Certifying the spin gap of an acyclic C₁₀H₁₂ anion in the Hubbard model

The neutral parent is C₁₀H₁₂, with the SMILES [CH2]C(=C)C(=CC=C)C([CH2])=C. Its 10 carbons, numbered in that order, have one π orbital each, and the nine bonds are 1–2–3, 4–5–6–7, 8–9, 2–4, 4–8 and 8–10. The Hamiltonian is H = −t Σ hᵢⱼ + U Σ nᵢ↑nᵢ↓, where hᵢⱼ = Σσ (c†ᵢσ cⱼσ + h.c.) hops along a bond. Here t = 1 and U = 3, so energies are in units of t.

For 11 π electrons in this finite lattice model, E(S) is the lowest energy with total spin S. Which spin lies lowest, and by how much?

Bounds are rounded outwards (lower ones down, upper ones up). Gaps and ratios come from the rounded numbers.

The Hückel levels are ±2.189, ±1.414 (twice), ±0.457 and 0 (twice), so 11 free electrons leave an open shell, with three in the two orbitals at 0. That level is spanned by |1⟩ − |3⟩ and |9⟩ − |10⟩, which share no atom. The table has the first four of the five possible spins.

S | multiplets | free electrons | E(S) ≤ (Lanczos vector)
1/2 | 27,720 | −10.95 | −3.7430
3/2 | 19,800 | −10.49 | −3.7797
5/2 | 4,950 | −8.62 | −2.7211
7/2 | 440 | −5.79 | −1.2139

The trial states suggest Δ = E(1/2) − E(3/2) ≈ 0.0367, but a positive lower bound on Δ needs a lower bound on E(1/2) above −3.7797. We minimize ⟨H⟩ over moments for which ⟨A†B⟩ is a positive semidefinite matrix, and verify the dual solution in interval arithmetic. The sector enters as ⟨A†Z⟩ = 0 for Z = Σnᵢ − 11 and the total Sᶻ − S and S⁺, which annihilate a multiplet's top state. Moments are averaged over the eight permutations of the atoms that preserve H. Rung 0 draws A and B from 1, cᵢσ, nᵢ, nᵢ↑nᵢ↓, cᵢ↑cᵢ↓ and the spins Sᵢ, and each later rung adds a family, all together with adjoints, spin-rotated images and i ↔ j.

rung | added | moments | seconds | E(1/2) ≥ | E(3/2) ≥ | Δ ≥ | Δ ≤
0 | – | 256 and 256 | 0.6 | −7.9484 | −7.4916 | −4.1687 | 3.7486
1 | nᵢ↓cᵢ↑ on the 10 atoms | 364 and 364 | 0.8 | −4.7628 | −4.3832 | −0.9831 | 0.6402
2 | Sᶻᵢcⱼ↑ + S⁻ᵢcⱼ↓ on the 9 bonds | 676 and 676 | 2.4 | −4.2660 | −4.0293 | −0.4863 | 0.2863
3 | Sᶻᵢcₖ↑ + S⁻ᵢcₖ↓ on the 11 pairs i, k two bonds apart | 1241 and 1241 | 9.1 | −4.0905 | −3.9520 | −0.3108 | 0.2090
4 | c†c and cc on all 45 pairs (the D, Q and G conditions) | 2829 and 2829 | 103 | −4.0220 | −3.8671 | −0.2423 | 0.1241
5 | c†ⱼ↓cᵢ↑cᵢ↓ on the 9 bonds | 3297 and 3297 | 124 | −3.9771 | −3.8435 | −0.1974 | 0.1005
6 | nᵢcⱼ↑ on the 9 bonds | 3897 and 3897 | 141 | −3.9396 | −3.8216 | −0.1599 | 0.0786

No rung proves Δ > 0: the last leaves 0.1966 between the bounds on E(1/2), which is 5.4 times the expected gap. The differences of each rung's two lower bounds, −0.3796, −0.2367, −0.1385, −0.1549, −0.1336 and −0.1180 from rung 1 on, are only estimates, and rungs 1, 2, 3, 4, 5 and 6 have the sign opposite to the trial states'.

Fixing Sᶻ = 1/2 alone could never prove this order, since the quartet has such a component too. At rung 3 the bound with no condition on the spin is −4.1002, against −4.0905 for S = 1/2.

Some uncertified moments at rung 6, beside the symmetry-averaged trial states', are:

moment | S = 1/2, optimum | S = 1/2, trial | S = 3/2, optimum | S = 3/2, trial
⟨Sᶻ₁⟩ | 0.123 | 0.032 | 0.323 | 0.327
⟨Sᶻ₂⟩ | −0.029 | −0.009 | −0.073 | −0.081
⟨Sᶻ₄⟩ | 0.020 | 0.063 | 0.071 | 0.072
⟨Sᶻ₅⟩ | 0.018 | 0.148 | 0.119 | 0.124
⟨Sᶻ₆⟩ | −0.006 | −0.055 | −0.045 | −0.053
⟨Sᶻ₇⟩ | 0.032 | 0.234 | 0.209 | 0.209
⟨h₁₂⟩ | 1.055 | 1.045 | 1.037 | 1.049
⟨h₂₄⟩ | 0.837 | 0.844 | 0.859 | 0.844
⟨h₄₅⟩ | 1.127 | 1.013 | 1.030 | 1.039
⟨h₅₆⟩ | 0.998 | 1.084 | 1.075 | 1.069
⟨h₆₇⟩ | 1.325 | 1.258 | 1.269 | 1.292
electrons per orbital at −1.414 | 1.890 | 1.884 | 1.885 | 1.883
electrons per orbital at −0.457 | 1.786 | 1.828 | 1.834 | 1.862
electrons per orbital at 0.000 | 1.192 | 1.000 | 1.005 | 1.000
electrons per orbital at 0.457 | 0.666 | 1.025 | 1.018 | 1.025
electrons per orbital at 1.414 | 0.181 | 0.178 | 0.169 | 0.160

For other values of U the first rungs give these lower bounds on Δ.

U | E(3/2) ≤ | E(1/2) ≤ | difference | rung 1 | rung 2 | rung 3
1 | −7.959 | −8.155 | −0.196 | −0.488 | −0.346 | −0.269
2 | −5.733 | −5.758 | −0.025 | −0.752 | −0.398 | −0.255
4 | −2.047 | −2.018 | 0.029 | −1.165 | −0.564 | −0.371
8 | 3.568 | 3.578 | 0.010 | −1.493 | −0.687 | −0.480
16 | 12.637 | 12.638 | 0.001 | −1.588 | −0.697 | −0.504